Entropy of a five-state model with exclusions up to second neighbours on the square lattice

Each site of the infinite square lattice is in one of the states a, b, c, d, e. Horizontal, vertical and diagonal neighbours may not form the pairs ae, be or cd, in either order. All allowed configurations have weight 1. Bound κ = lim Z^(1/N), where Z sums these weights on a rectangle of N sites with free boundaries. The entropy per site is ln κ.

Bounds are rounded outwards (lower ones down, upper ones up), and the gaps between them come from the printed numbers.

Let λₙ and μₙ be the growth factors of Z per row on an open strip and on a cylinder, with rows of n sites. Building Z column by column instead uses a matrix S that is symmetric, because the weights are mirror symmetric. Rayleigh's principle for S, with half of a strip as trial vector, gives κ^(n−m) ≥ λₙ/λₘ for odd m < n, and tr Sⁿ gives κⁿ ≤ μₙ for even n (Calkin–Wilf).

Each growth factor is the top eigenvalue of a transfer matrix T. Rows equivalent under spatial symmetry, exchanging c with d or exchanging a with b form one class, as do those joined by a slash, which continue alike. Entry (i, j) sums the weights of all rows of class j that can follow one of class i. Rows that are forbidden, or that nothing can follow, are left out.

Strip of 1, on a, c, e: T = [2 2 0; 2 1 1; 0 2 1] has the characteristic factor x³ − 4x² − x + 6, so λ₁ ≈ 3.8558.
Strip of 2, on aa/ab, ac, cc, ce, ee: T = [4 8 2 0 0; 4 4 1 0 0; 4 4 1 2 1; 0 0 1 2 1; 0 0 2 4 1] maps (58, 40, 42, 6, 11) to (636, 434, 457, 65, 119), so 119/11 ≤ λ₂ ≤ 636/58. Numerically, λ₂ ≈ 10.905. Closing it changes nothing, so μ₂ = λ₂.
Strip of 3, on aaa/aab/aba, aac/abc, aca/acb/cac, acc, ace, cad, ccc, cce, cec/ece, ced, cee, eee: T = [8 16 12 8 0 4 2 0 0 0 0 0; 8 12 6 4 0 2 1 0 0 0 0 0; 8 8 6 4 0 0 1 0 0 0 0 0; 8 8 6 4 2 0 1 1 0 0 0 0; 0 0 0 2 2 0 1 1 0 0 0 0; 8 8 0 0 0 2 0 0 0 0 0 0; 8 8 6 4 4 0 1 2 2 0 2 1; 0 0 0 2 2 0 1 2 2 0 2 1; 0 0 0 0 0 0 1 2 2 0 2 1; 0 0 0 0 0 0 0 0 0 1 2 1; 0 0 0 0 0 0 1 2 2 1 3 1; 0 0 0 0 0 0 2 4 4 2 4 1], so λ₃ ≈ 34.010.
Cylinder of 3, on aaa/aab, aac/abc/acc, ccc, cce/cee, eee: T = [8 36 2 0 0; 8 18 1 0 0; 8 18 1 6 1; 0 0 1 6 1; 0 0 2 12 1] maps (38, 24, 24, 1, 2) to (1216, 760, 768, 32, 62), so 62/2 ≤ μ₃ ≤ 32. Numerically, μ₃ ≈ 31.794.
Cylinder of 4, on aaaa/aaab/aabb/abab, aaac/aabc/abac, aacc/abcc/acac/acbc, acad/acbd, accc, acec, aced, cccc, ccce, ccee/cece, cede, ceee, eeee: T = [16 64 48 16 16 0 0 2 0 0 0 0 0; 16 40 24 4 8 0 0 1 0 0 0 0 0; 16 32 24 0 8 0 0 1 0 0 0 0 0; 16 16 0 4 0 0 0 0 0 0 0 0 0; 16 32 24 0 8 2 0 1 1 0 0 0 0; 0 0 0 0 2 2 0 1 1 0 0 0 0; 0 0 0 0 0 0 2 0 0 0 0 0 0; 16 32 24 0 8 8 0 1 4 6 0 4 1; 0 0 0 0 2 2 0 1 4 6 0 4 1; 0 0 0 0 0 0 0 1 4 6 0 4 1; 0 0 0 0 0 0 0 0 0 0 1 2 1; 0 0 0 0 0 0 0 1 4 6 1 5 1; 0 0 0 0 0 0 0 2 8 12 4 8 1], so μ₄ ≈ 97.201.

Each eigenvalue lies between a Rayleigh quotient and the largest ratio (Tv)ᵢ/vᵢ of a positive vector (Collatz–Wielandt), and what follows uses those enclosures unrounded, or the exact values. The table takes the best m, and gives the least gap so far in ln κ over the entropy, Δ ≈ 1.14 per site. The time at n = 5 includes finding μ₅.
n | m | κ ≥ | κ ≤ | gap/Δ | time
2 | 1 | 2.8283 | 3.3024 | 14% | <0.01 s
3 | 1 | 2.9699 | – | 9.3% | <0.01 s
4 | 3 | 3.1137 | 3.1400 | 0.74% | 0.02 s
5 | 3 | 3.1154 | – | 0.69% | 0.06 s
6 | 5 | 3.1167 | 3.1225 | 0.16% | 0.6 s
7 | 5 | 3.1168 | – | 0.16% | 0.7 s
8 | 7 | 3.1168 | 3.1185 | 0.048% | 16 s

Parity matters here: λ₃/λ₂ = 3.11861 exceeds κ.

Altogether 1.13680 ≤ ln κ ≤ 1.13736.